The mean square radius and kinetic energy of a valence electron in Hellmann's pseudopotential, for l = 0

One particle moves in the 3D continuum with H = −½∇² + V, where V = −1/r + exp(−r/2)/(2r). Its lowest state with angular momentum l = 0 is ψ, with energy E₀. Enclose the mean square radius ⟨r²⟩ and the kinetic energy ⟨T⟩, using trial functions that are exp(−κr) times a polynomial of n terms. Bounds are rounded outwards. Widths are taken from the printed bounds; other table entries, intermediate steps and diagnostics use unrounded values.

The bound τ is rounded up, except where it multiplies another number. The table's energies E and the margin after “within” are rounded up too.

The core term is positive, so V ≥ −1/r, and the second l = 0 level is at least that Coulomb problem's, β = −1/8.

Take the radial trial function φ = g = exp(−r/2). Averages over the density g²r² are [rᵏ exp(−μr)] = (1/2)(k + 2)!/(1 + μ)^(k + 3). Hφ = hg, with h = −1/(2r) − 1/8 + exp(−r/2)/(2r). So E = [h] = −1/4 − 1/8 + 1/9 = −19/72 ≈ −0.26389, and [h²] = 1/8 + 1/16 + 1/64 − 1/6 − 1/36 + 1/16 = 41/576 ≈ 0.0711806, which before rounding leaves the variance σ² ≈ 0.0015432. By Temple and Eckart, φ's angle to ψ has tan θ ≤ τ = σ/(β − E) = 0.039284/0.13889 ≈ 0.283.

A small angle alone does not bound an unbounded A. But expanding ⟨ψ|A|φ⟩ about either state shows that their means differ by at most τ(Δ + Δ_ψ), where Δ and Δ_ψ are the standard deviations of A in φ and ψ. For A = r², φ has ⟨A⟩ = 12 and ⟨A²⟩ = 360, so Δ = 14.70. The gap limits ψ's spread: Aψ's excited part has the energy ½⟨A′²⟩, so Δ_ψ² ≤ ⟨A′²⟩/(2(β − E)) = 14.40⟨r²⟩. The unknown X = ⟨r²⟩ then obeys X ≤ 16.16 + 1.073√X, so X ≤ 21.09. From below, A ≥ 0 is enough (Weinhold): ⟨A⟩ ≥ ⟨ψ|A|φ⟩²/12.00 ≥ (12.00 − 0.2828×14.70)²/(12.00(1 + τ²)) ≈ 4.746.

Take A = T. For l = 0, the kinetic energy T obeys T/2 − 1/r ≥ −1, so T ≤ 2(H + 1). The error δ = φ − ψ cos θ has ‖δ‖² ≤ τ²/(1 + τ²) = 0.0741 and, by Temple, ⟨δ|H − E₀|δ⟩ = E − E₀ ≤ σ²/(β − E) = 0.01112. So ⟨δ|T|δ⟩ ≤ 2(0.0111 + 0.0741×0.7361) ≈ 0.132. In φ, ⟨A⟩ = 1/8 = 0.125, and since √⟨A⟩ is a norm, cos θ √⟨A⟩ in ψ is within 0.363 of 0.3536. That gives [0.000, 0.554].

Each row takes the round κ with the least τ, in a range set by a numerical estimate of ⟨r⟩, with round coefficients up to n = 2 and Ritz vectors beyond, all evaluated in exact rationals. The times leave out the search:
n | κ | ms | E | σ | τ | ⟨r²⟩ in φ | in ψ | ⟨T⟩ in φ | in ψ
1 | 1/2 | 0.5 | −0.263888 | 0.0393 | 0.283 | 12.00 | [4.7, 21.1] | 0.1250 | [0.000, 0.554]
2 | 3/4 | 0.7 | −0.271100 | 0.00541 | 0.0371 | 8.000 | [7.32, 8.75] | 0.1741 | [0.135, 0.218]
3 | 3/4 | 2 | −0.271213 | 0.000785 | 0.00537 | 7.598 | [7.50, 7.70] | 0.1818 | [0.175, 0.188]
4 | 2/3 | 3 | −0.271213 | 0.000361 | 0.00247 | 7.601 | [7.557, 7.648] | 0.1818 | [0.1790, 0.1847]
6 | 4/5 | 6 | −0.271213 | 0.000110 | 0.000750 | 7.601 | [7.588, 7.616] | 0.1818 | [0.1809, 0.1827]
8 | 4/5 | 15 | −0.271213 | 1.44×10⁻⁶ | 9.88×10⁻⁶ | 7.60130 | [7.60112, 7.60149] | 0.181827 | [0.181815, 0.181838]

The last intervals are 0.0049% and 0.013% of their middles wide. Finite differences (uncertified) give ⟨r²⟩ = 7.601 and ⟨T⟩ = 0.1818, and the rest of the spectrum from −0.0939, so β keeps 82% of the gap. The worked φ's true tan θ is 0.20, against 0.29. For ⟨r²⟩, the true Δ_ψ is 8.72, against the last row's bound of 10.2.